Slowest relaxation of a stirred mixture of 3 species

N particles react by
2A ⇌ A + C, k = 3 forward, 1 back
A + B ⇌ A + C, k = 3 forward, 1 back
A + B ⇌ 2B, k = 1 forward, 1 back
B + C ⇌ 2C, k = 3 forward, 1 back
at rates k·nn′/N, or k·n(n − 1)/N for like reactants. Bound the master equation's least nonzero decay rate Δ, over all compositions, as N → ∞.

All bounds are rounded outwards (lower ones down, upper ones up). The percentage width comes from the printed bounds.

Write dp/dt = −Hp/N. Detailed balance holds at A:B:C = 1:1:3, so H is similar to a sum of positive terms hᵢⱼ, one for each pair of particles. Two particles: H = [[6,0,−1,0], [0,4,−1,−2], [−6,−3,2,0], [0,−1,0,2]] on AA,AB,AC,BB; H = [[3,−2], [−3,2]] on BC,CC. So a pair term has norm at most 7.373.

Upper bounds. The fractions obey a′ = −3a² − ab + ac + b², b′ = −2ab + ac − b² − 3bc + c², c′ = 3a² + 3ab − 2ac + 3bc − c². Near an equilibrium, linear observables are eigenfunctions up to an error of order 1/√N, so each nonzero eigenvalue x of the linearized dynamics is at least Δ. Its matrix is minus the Jacobian. For example, by composition A:B:C,
1:1:3 has [[4,−1,−1], [−1,13,−4], [−3,−12,5]]/5, x(x − 1)(5x − 17) = 0, so Δ ≤ 1.

Lower bounds. H² sums products of pair terms that coincide (≥ 0), share one particle (T) or are disjoint (R ≥ 0). If T + tR ≥ κH for n particles and some fixed t, averaging over the n-subsets of N particles gives T + tR(n − 3)/(N − 3) ≥ κH(N − 2)/(n − 2). For large N the left side is at most H², so Δ ≥ κ/(n − 2). For n = 3, κ is the least generalized eigenvalue away from the zero mode. On the class of connected states on which H acts:
AAA,AAB,AAC,ABB,ABC,ACC,BBB,BBC,BCC,CCC: H = [[18,0,−2,0,0,0,0,0,0,0], [0,14,−2,−2,−1,0,0,0,0,0], [−18,−6,10,0,0,−2,0,0,0,0], [0,−2,0,10,−1,0,−6,0,0,0], [0,−6,0,−6,9,−4,0,−2,0,0], [0,0,−6,0,−6,6,0,0,0,0], [0,0,0,−2,0,0,6,0,0,0], [0,0,0,0,−1,0,0,8,−2,0], [0,0,0,0,0,0,0,−6,8,−6], [0,0,0,0,0,0,0,0,−6,6]], T = [[234,6,−40,0,0,4,0,0,0,0], [18,134,−36,−36,−13,8,12,2,0,0], [−360,−108,92,6,15,−16,0,0,0,0], [0,−36,2,74,−11,4,−60,2,0,0], [0,−78,30,−66,70,−38,18,−22,4,0], [108,72,−48,36,−57,36,0,6,0,0], [0,4,0,−20,1,0,30,0,0,0], [0,6,0,6,−11,2,0,42,−22,12], [0,0,0,0,6,0,0,−66,72,−54], [0,0,0,0,0,0,0,36,−54,42]], κ = −2.940
That proves nothing.

Lower bounds on Δ as n grows. Knabe's version uses only the n-particle gap ε and the pair term's norm, and the other columns are κ/(n − 2):
n | largest matrix | gap ε of H ≥ | Knabe (ε − 7.373)/(n − 2) | t = 0 | t = 1 | t = 100 | seconds
3 | 10 | 0.4237 | none | fails (≈ −2.9) | fails (≈ −2.9) | fails (≈ −2.9) | 0.01
4 | 15 | 0.8359 | none | fails (≈ −1.7) | fails (≈ −1.3) | 0.230 | 0.01
5 | 21 | 1.285 | none | fails (≈ −1.2) | fails (≈ −0.74) | 0.888 | 0.02
7 | 36 | 2.339 | none | fails (≈ −0.72) | fails (≈ −0.27) | 0.956 | 0.02
10 | 66 | 4.306 | none | fails (≈ −0.41) | 0.0446 | 0.978 | 0.03
15 | 136 | 8.466 | 0.0840 | fails (≈ −0.19) | 0.309 | 0.989 | 0.08
25 | 351 | 18.6 | 0.488 | fails (≈ −0.026) | 0.579 | 0.9945 | 0.6

So 0.9945 ≤ Δ ≤ 1, a width of 0.55% of the upper bound. A worst state (uncertified) at n = 25, t = 100 has mean composition 22:20:58%, against 20:20:60% for the best equilibrium above.